Exactly solvable pieces for the spin-1 Heisenberg model on a bond-depleted square lattice, J = (1, 1/2)

Spins 1 sit on an infinite square lattice with 1/5 of its bonds removed. Its 2D cell has five sites (A, B1 to B4), and B1(0,1) is B1 shifted by (0,1) cells. Each cell's eight bonds form two symmetry classes:
class 1, J₁ = 1: A–B1(0,1), A–B2, A–B3(1,0), A–B4(1,1) (making four-arm stars)
class 2, J₂ = 1/2: B1–B2, B1–B4, B2–B3, B3–B4 (making squares)
H = Σ J Sᵢ·Sⱼ counts each bond once, with ħ = 1. Bound the ground-state energy per site, e.

Decimal bounds are rounded outwards (lower ones down, upper ones up). Gaps and percentages come from the printed numbers.

Let cₖ be the mean of ⟨S·S⟩ over class k. The classes have 4/5 and 4/5 bonds per site, so e = (4/5)c₁ + (2/5)c₂. An operator inequality on a small piece, averaged over its symmetry copies, constrains c₁ and c₂ in any state. Minimizing e under such constraints gives a lower bound. A piece's sites are numbered as listed, and a sum of spins shares its letter with its quantum number.

Single bonds allow −2 ≤ c₁, c₂ ≤ 1, so e ≥ −12/5, with the optimum c = (−2, −2).

Stars.
(a) On the three-arm star {B1, B2, B4, A(0,−1)}, K = S₂+S₃+S₄ and T = S₁+K give S₁·K = (1/2)T(T+1) − (1/2)K(K+1) − 1, with minimum −4 at (K, T) = (3, 2) (next −3 at (2, 1), then −2 at (1, 0)). Its bonds 1–4 (class 1) and 1–2, 1–3 (class 2) give c₁ + 2c₂ ≥ −4, which the last optimum's −6 violates.
(b) On the four-arm star {A, B2, B1(0,1), B3(1,0), B4(1,1)}, K = S₂+S₃+S₄+S₅ and T = S₁+K give S₁·K = (1/2)T(T+1) − (1/2)K(K+1) − 1, with minimum −5 at (K, T) = (4, 3) (next −4 at (3, 2), then −3 at (2, 1)). Its four bonds of class 1 give 4c₁ ≥ −5, which the last optimum's −8 violates.
By (a) and (b), e = (1/5)(c₁ + 2c₂) + (3/20)(4c₁) ≥ −4/5 − 3/4 = −31/20, now at c = (−5/4, −11/8).

Complete multipartite pieces.
(c) On the square {B1, B3, B2, B4} (opposite corners first), K = S₁+S₂, L = S₃+S₄ and T = K+L give K·L = (1/2)T(T+1) − (1/2)L(L+1) − (1/2)K(K+1), with minimum −6 at (K, L, T) = (2, 2, 0) (next −5 at (2, 2, 1)). Its four bonds of class 2 give 4c₂ ≥ −6, which the last optimum's −11/2 satisfies.
They gain nothing, as c = (−5/4, −11/8) still satisfies the one inequality kept for these pieces.

Trial states give upper bounds.
Put B2 and B4 down and A, B1 and B3 up, reversing with each step along the first or second axis. Then 4 of 4 and 4 of 4 bonds are antiparallel, so c = (−1, −1) and e ≤ −6/5 = −1.2.
On each antiparallel bond, with i up and j down, now apply exp(−2iθ SˣᵢSʸⱼ), and write s = sin θ, u = cos θ. These gates commute, and a partner of spin S shortens a site's mean spin by u^(2S). Summing 2S over a site's partners gives m = 8 (A) and 6 (B1, B2, B3, B4). With g = uᵐ⁻¹, a gated bond's ⟨S·S⟩ is multiplied by gᵢgⱼ + s(gᵢ + gⱼ):
  c₁ = −u¹² − su⁵ − su⁷
  c₂ = −u¹⁰ − 2su⁵
At s = 0.16, c ≈ (−1.15197, −1.17830) and e ≤ −1.3928.
Or isolate the four-arm star {A, B2, B1(0,1), B3(1,0), B4(1,1)}, repeated in every cell. Rotation-averaged ground states make all other bonds vanish. On {A, B2, B1(0,1), B3(1,0), B4(1,1)}, the levels are those of (b). So e ≤ (−5)/5 = −1.

Each row keeps the pieces above it, except in the last column. Gaps run from the exact fractions above to the −1.3928 of the gated state, relative to its magnitude.
pieces added | inequalities kept for these pieces (the strongest for each left side) | e ≥ | gap | e ≥ from these and single bonds
single bonds | 4 | −2.4000 | 72% | −2.4000
stars | 4 | −1.5500 | 11% | −1.5500
complete multipartite pieces | 1 | −1.5500 | 11% | −2.2000
The last column also rests on:
  for complete multipartite pieces, e = (4/5)c₁ + (1/10)(4c₂) ≥ −8/5 − 3/5 = −11/5
Of the inequalities kept in all rows together, two aren't printed above, as no bound in the table needs them.

So −1.5500 ≤ e ≤ −1.3928. The gated state leaves slack 0.4914 in (a) and 0.3921 in (b). Multiplied by 1/5 and 3/20, that is 63% and 37% of the gap of 0.1572. With e ≤ −1.3928, the inequalities above force −1.250 ≤ c₁ ≤ −0.991; −1.500 ≤ c₂ ≤ −0.982.